Local energies of the spin-(½, 1) Ising bond-alternating chain with a field along x

Each cell n ∈ ℤ has spins aₙ and bₙ of lengths ½ and 1 (ħ = 1), and

H = Σₙ [aᶻₙbᶻₙ − 0.75 bᶻₙaᶻₙ₊₁ − aˣₙ − bˣₙ].

Bound the ground-state energy per cell, e, by Barta's inequality with Jastrow functions.

Bounds are rounded outwards (lower ones down, upper ones and ⟨H⟩ up), but a fraction's decimal after ≈ is rounded to the nearest. Gaps come from the printed bounds.

No off-diagonal element in the z basis is positive. The ground state is then nonnegative, so for any ψ > 0, e is an average of the local energy Hψ/ψ per cell over configurations, and at least its minimum. For spins of length s and z component m, put ψ = φ Π √binomial(2s, s + m). A step from m to m ± 1 then contributes s ∓ m in place of a square root. A pattern lists the sites in the order a₁, b₁, a₂, … and repeats. In patterns, +, 0 and − are m = 1, 0 and −1.

For φ = 1 the local energy is −1.375 on ↑+, −1.5 on ↑0, −1.625 on ↑−, −1.4375 on ↑+↑0, −1.9375 on ↑0↓+ and −2.375 on ↑−↓+, and a search of all patterns finds nothing lower than −2.375.

For φ = Πₙ u^((bᶻₙ)²), lowering aᶻₙ multiplies φ by 1; lowering bᶻₙ, by u^(−2bᶻₙ + 1) (with the values before the move).

pattern | local energy | at u = 3/2
↑+ | −0.375 − u⁻¹ | −1.0417
↑0 | −0.5 − u | −2.0000
↑− | −0.625 − u⁻¹ | −1.2917
↑+↑0 | −0.4375 − 0.5(u⁻¹ + u) | −1.5208
↑0↓+ | −0.9375 − 0.5(u⁻¹ + u) | −2.0208
↑−↓+ | −1.375 − u⁻¹ | −2.0417

Each piece of the local energy depends on at most two consecutive spins, so a configuration is a path through overlapping words, and the lowest is a cycle. The table shows a few, including the lowest from a search of them all, the pattern ↑−↓+, so e ≥ −49/24 ≈ −2.0417.

For φ = Πₙ u^(2 aᶻₙbᶻₙ) v^((bᶻₙ)²) w^(2 bᶻₙaᶻₙ₊₁), lowering aᶻₙ multiplies φ by u^(−2bᶻₙ) w^(−2bᶻₙ₋₁); lowering bᶻₙ, by u^(−2aᶻₙ) v^(−2bᶻₙ + 1) w^(−2aᶻₙ₊₁).

pattern | local energy | at u = 4/5, v = 10/9, w = 6/5
↑+ | 0.125 − 0.5u⁻²w⁻² − u⁻¹v⁻¹w⁻¹ | −1.3550
↑0 | −0.5 − 0.5(u⁻¹vw⁻¹ + uvw) | −1.6120
↑− | −0.125 − uv⁻¹w − 0.5u²w² | −1.4498
↑+↑0 | 0.0625 − 0.25(u⁻² + u⁻¹vw⁻¹ + w⁻² + uvw) − 0.5u⁻¹v⁻¹w⁻¹ | −1.5265
↑+↓− | 0.875 − 0.5u⁻²w² − u⁻¹v⁻¹w | −1.6000
↑0↓+ | −0.4375 − 0.25(u⁻¹vw + w⁻² + uvw⁻¹ + u²) − 0.5uv⁻¹w⁻¹ | −1.6730
↑0↓0 | −0.5 − 0.5(u⁻¹vw + uvw⁻¹) | −1.7037
↑−↓+ | −0.875 − uv⁻¹w⁻¹ − 0.5u²w⁻² | −1.6972

With words of three spins, the search finds no cycle below the pattern ↑0↓0, so e ≥ −46/27 ≈ −1.7037.

A matrix-product state of bond dimension 16 gives e ≤ −1.6075. Each row below optimizes one factor for every product of z components of its type and of even degree. Distances count places in the order above. The factors printed above were simplified, so a row of the same type can do better. A gap is the distance to −1.6075 as a fraction of |e| ≈ 1.6075.

products | factors | e ≥ | gap | some lowest patterns | ⟨H⟩ in ψ | time
one site | 1 | −2.030 | 26% | ↑0, ↑−↓+ | −1.416 | 0.01 s
pairs, distance ≤ 1 | 3 | −1.690 | 5.1% | ↑+↓−, ↑0↓0, ↑−↓+ | −1.6013 | 0.02 s
pairs, distance ≤ 2 | 5 | −1.645 | 2.3% | ↑0, ↑0↓+, ↑−↓+ | −1.6057 | 0.03 s
pairs, distance ≤ 3 | 7 | −1.639 | 2.0% | ↑−, ↑+↑−, ↑0↓+ | −1.6061 | 0.06 s
pairs, distance ≤ 4 | 9 | −1.628 | 1.3% | ↑0↓+, ↑−↓0, ↑+↑0↓0↑− | −1.60740 | 0.1 s
pairs, distance ≤ 5 | 11 | −1.627 | 1.2% | ↑+↑−, ↑0↓+, ↑−↓0 | not computed | 0.6 s
degree ≤ 4, distance ≤ 2 | 9 | −1.629 | 1.3% | ↓0, ↑0↓+, ↑0↓0 | −1.60695 | 0.08 s
degree ≤ 4, distance ≤ 3 | 19 | −1.619 | 0.72% | ↑+, ↑0, ↑− | −1.60742 | 0.5 s

So local energies and that state give −1.619 ≤ e ≤ −1.6075. The lower bound comes from the optimized factors of the row “degree ≤ 4, distance ≤ 3”, by a separate certificate that is not printed. For comparison, locally translation-invariant density matrices on five spins give e ≥ −1.6123 (0.2 s), a gap of 0.0048, which is 2.4 times narrower than the 0.0115 of local energies. Altogether, with those density matrices, −1.6123 ≤ e ≤ −1.6075.